Temple's inequality by Wick ordering in three dimensions

(a) A particle in three dimensions has H = −∇² + V with V = x²z²/10 + 2y²z² + 2z⁴ + 4x² + y² + 4z² (ħ²/2m = 1). E₀ is its lowest energy. Enclose E₀ from the mean and variance of H in a Gaussian.
(b) As in (a), with V = x²z² + 2y²z² + 2z⁴ + 4x² + y² + 4z².

Bounds are rounded outwards (lower ones down, upper ones up), and energy variances are rounded up. Gaps and percentages come from the rounded numbers as printed.

(a) The ground state is unchanged by every reversal of coordinates that keeps V; let E₁ be the next such level. With V₀ = 4x² + y² + 4z²,
  V − V₀ = 2z⁴ + x²z²/10 + 2y²z²
V₀'s first such excited state is the one that grows as y² times its Gaussian, at 2 + 1 + 2 + 2 + 2 = 9, so E₁ ≥ 9 = ρ. If E₁ ≥ ρ, then (H − E₀)(H − ρ) ≥ 0, so a state of mean energy η < ρ and variance σ² gives Temple's bounds η − σ²/(ρ − η) ≤ E₀ ≤ η.

If a Gaussian φ² gives x the variance α, the Wick powers :x²: = x² − α, :x³: = x³ − 3αx and :x⁴: = x⁴ − 6αx² + 3α² are orthogonal, with ⟨(:xⁿ:)²⟩ = n!αⁿ. Mixed powers are their products. In them, the constant term of Hφ/φ is η and the rest gives σ².

Take φ = e^(−x² − y²/2 − 3z²/2), with variances (1/4, 1/2, 1/6). Then
  Hφ/φ = x²z²/10 + 2y²z² + 2z⁴ − 5z² + 6
    = (1/10):x²z²: + 2:y²z²: + 2:z⁴: + (1/60):x²: + (1/3):y²: − (79/40):z²: + 1321/240
  σ² = (1/10)²(1/144) + 2²(1/36) + 2²(1/54) + (1/60)²(1/8) + (1/3)²(1/2) + (79/40)²(1/18) ≤ 0.458
with 47% of that from :z²:. So η = 1321/240 and E₀ ≥ 1321/240 − 0.458/(9 − 1321/240) > 5.373.

Take φ = e^(−x² − 2y²/3 − 4z²/3), with variances (1/4, 3/8, 3/16). Then
  Hφ/φ = x²z²/10 + 2y²z² + 2z⁴ − 7y²/9 − 28z²/9 + 6
    = (1/10):x²z²: + 2:y²z²: + 2:z⁴: + (3/160):x²: − (29/72):y²: − (31/360):z²: + 877/160
  σ² = (1/10)²(9/1024) + 2²(81/4096) + 2²(243/8192) + (3/160)²(1/8) + (29/72)²(9/32) + (31/360)²(9/128) ≤ 0.245
with 48% of that from :z⁴:. So η = 877/160 and E₀ ≥ 877/160 − 0.245/(9 − 877/160) > 5.411.

So 5.411 ≤ E₀ ≤ 5.482, a gap of 1.3% of the zero-point energy. Numerically (uncertified) E₀ ≈ 5.4614. On the same scale the lower bounds 5.373 and 5.411 miss it by 1.6% and 0.92%, and the upper bounds 5.505 and 5.482 by 0.80% and 0.38%.

(b) With V₀ = 4x² + y² + 4z²,
  V − V₀ = 2z⁴ + x²z² + 2y²z²
V₀'s first such excited state is the one that grows as y² times its Gaussian, at 2 + 1 + 2 + 2 + 2 = 9, so E₁ ≥ 9 = ρ.

Take φ = e^(−x² − y²/2 − 3z²/2), with variances (1/4, 1/2, 1/6). Then
  Hφ/φ = x²z² + 2y²z² + 2z⁴ − 5z² + 6
    = :x²z²: + 2:y²z²: + 2:z⁴: + (1/6):x²: + (1/3):y²: − (7/4):z²: + 133/24
  σ² = (1/144) + 2²(1/36) + 2²(1/54) + (1/6)²(1/8) + (1/3)²(1/2) + (7/4)²(1/18) ≤ 0.422
with 40% of that from :z²:. So η = 133/24 and E₀ ≥ 133/24 − 0.422/(9 − 133/24) > 5.419.

Take φ = e^(−x² − 5y²/8 − 11z²/8), with variances (1/4, 2/5, 2/11). Then
  Hφ/φ = x²z² + 2y²z² + 2z⁴ − 9y²/16 − 57z²/16 + 6
    = :x²z²: + 2:y²z²: + 2:z⁴: + (2/11):x²: − (35/176):y²: − (291/880):z²: + 1335/242
  σ² = (1/121) + 2²(64/3025) + 2²(384/14641) + (2/11)²(1/8) + (35/176)²(8/25) + (291/880)²(8/121) ≤ 0.222
with 47% of that from :z⁴:. So η = 1335/242 and E₀ ≥ 1335/242 − 0.222/(9 − 1335/242) > 5.452.

So 5.452 ≤ E₀ ≤ 5.517, a gap of 1.2% of the zero-point energy. Numerically (uncertified) E₀ ≈ 5.5028. On the same scale the lower bounds 5.419 and 5.452 miss it by 1.5% and 0.92%, and the upper bounds 5.542 and 5.517 by 0.71% and 0.26%.